Grand potential of free fermions on the sodalite net with two types of bond at T = 1

The infinite sodalite net has sites A to F in each cell (r₁,r₂,r₃). With a bare letter meaning cell 0, the bonds of type 1 are the translates of A–C, A–D(1,0,0), B–C(0,1,0), B–D, C–E, C–F(1,0,0), D–E(0,1,0) and D–F; those of type 2 are the translates of A–B, A–E(0,0,−1), B–F(0,0,−1) and E–F. Spinless fermions hop with the one-particle matrix h, whose elements are −2 on type 1 and −1 on type 2, with site energies 1 measured from the chemical potential. With Boltzmann's constant 1, bound W = 1/2 − T ln 2 − Ω, where Ω is the grand potential per site.

Bounds are rounded outwards (lower ones down, upper ones up), and the gaps between them come from the printed numbers.

Over h's eigenvalues ε, Ω = ⟨ε⟩/2 − T⟨ln 2cosh(ε/2T)⟩. So W is the mean of g(x) = ln cosh((1/2)√x) over the spectrum of x = h². As a sum of T ln(1 + x/ν²) over Matsubara frequencies ν, g has derivatives of alternating sign. The absolute entries of h map the site weights (4, 4, 5, 5, 4, 4) to (32, 32, 37, 37, 32, 32), at most 8 times as much, so x ≤ 64.

Summing the squares in a row of hᵏ gives the diagonal of h²ᵏ.
At A, B, E and F, h²: 2×2² + 3×1² = 11; h⁴: 11² + 8² + 6×4² + 7×2² = 309; h⁶: 2×58² + 31² + 24² + 2×23² + 2×16² + 4×12² + 8×8² + 5×6² + 10×4² = 11263.
At C and D, h²: 4×2² + 1² = 17; h⁴: 17² + 2×8² + 4×4² + 8×2² = 513; h⁶: 4×58² + 49² + 2×24² + 4×16² + 4×8² + 8×6² + 12×4² = 18769.

For k = 0, 1, …, the moments mₖ = ⟨xᵏ⟩ begin 1, 13, 377, 13765, 563825, 24770813, 1141047017, 54406000053. The means of (64 − x)xᵏ begin 51, 455, 10363, 317135, 11313987, 444285015.

A Gauss, Radau or Lobatto rule replaces the spectrum by a few weighted nodes with the same moments up to order K, fixing none, one or both ends of x's range as nodes. The others are the roots of a polynomial that is orthogonal under the weight which vanishes at those ends. The rule integrates a Hermite interpolant of g, whose remainder has one sign, so rules with a node at 0 give lower bounds and the others upper bounds.
K = 1: Lobatto gives (51/64) g(0) + (13/64) g(64), so W ≥ 0.671.
   Gauss gives g(13), so W ≤ 1.137.
K = 2: Radau gives (16/29) g(0) + (13/29) g(29), so W ≥ 0.898.
   Radau gives 0.9260 g(455/51) + (208/2809) g(64) ≈ 0.787 + 0.245, so W ≤ 1.032.
K = 3: Lobatto gives 0.4847 g(0) + 0.48460 g(22.776) + 0.03067 g(64) ≈ 0 + 0.8245 + 0.1014, so W ≥ 0.925.
   Gauss, from the roots of 13x² − 554x + 2301, gives 0.7496 g(4.664) + 0.2504 g(37.95) ≈ 0.372 + 0.598, so W ≤ 0.970.
K = 4: Radau, from the roots of 767x² − 44590x + 480975, gives 0.3960 g(0) + 0.45638 g(14.308) + 0.1476 g(43.83) ≈ 0 + 0.5571 + 0.3865, so W ≥ 0.943.
   Radau, from the roots of 20093x² − 716170x + 2306541, gives 0.6858 g(3.580) + 0.2995 g(32.06) + 0.01474 g(64) ≈ 0.270 + 0.641 + 0.049, so W ≤ 0.960.
K = 5: Lobatto, from the roots of x² − 50.438x + 451.77, gives 0.3616 g(0) + 0.44029 g(11.646) + 0.190773 g(38.7921) + 0.007374 g(64) ≈ 0 + 0.46036 + 0.46224 + 0.02439, so W ≥ 0.9469.
   Gauss, from the roots of 279x³ − 20183x² + 343849x − 701481, gives 0.58877 g(2.3550) + 0.316461 g(22.4677) + 0.09477 g(47.52) ≈ 0.15858 + 0.53341 + 0.26105, so W ≤ 0.9531.

Gaps are relative to the last row's midpoint, W ≈ 0.950, and some odd K are skipped.
K | W ≥ | W ≤ | gap/W
6 | 0.9493 | 0.9517 | 0.25%
7 | 0.94989 | 0.95087 | 0.10%
8 | 0.95027 | 0.95067 | 0.042%
10 | 0.950429 | 0.950494 | 0.0068%
12 | 0.950455 | 0.950467 | 0.0013%
14 | 0.9504597 | 0.9504618 | 0.00022%
These rules and 14 exact moments took 1 s. The high-temperature series begins 13/8 − 377/192 + 2753/576 − 1917005/129024 ≈ −10.42, with growing terms. At K = 8, knowing only x ≤ 128 gives W ≤ 0.95077, and having no ceiling W ≤ 0.95087, which multiply the gap by 1.3 and 1.5.

Now reverse the hopping's sign on the C–F(1,0,0) and B–F(0,0,−1) bonds.
At A and F, h²: 2×2² + 3×1² = 11; h⁴: 11² + 6×4² + 6×2² = 241; h⁶: 2×42² + 31² + 2×21² + 2×16² + 4×12² + 4×8² + 4×6² + 8×4² = 6987.
At B and E, h²: 2×2² + 3×1² = 11; h⁴: 11² + 8² + 6×4² + 6×2² = 305; h⁶: 2×58² + 31² + 24² + 2×21² + 4×12² + 4×8² + 4×6² + 8×4² = 10251.
At C and D, h²: 4×2² + 1² = 17; h⁴: 17² + 8² + 4×4² + 8×2² = 449; h⁶: 2×58² + 49² + 2×42² + 24² + 2×16² + 2×8² + 8×6² + 8×4² = 14289.
The moments become 1, 13, 995/3, 10509, 369665, 41210599/3, …, first differing at m₂. With the same K for both models, it takes K = 4 to prove that this lowers Ω, by W ≥ 0.978 against the old bound, W ≤ 0.960.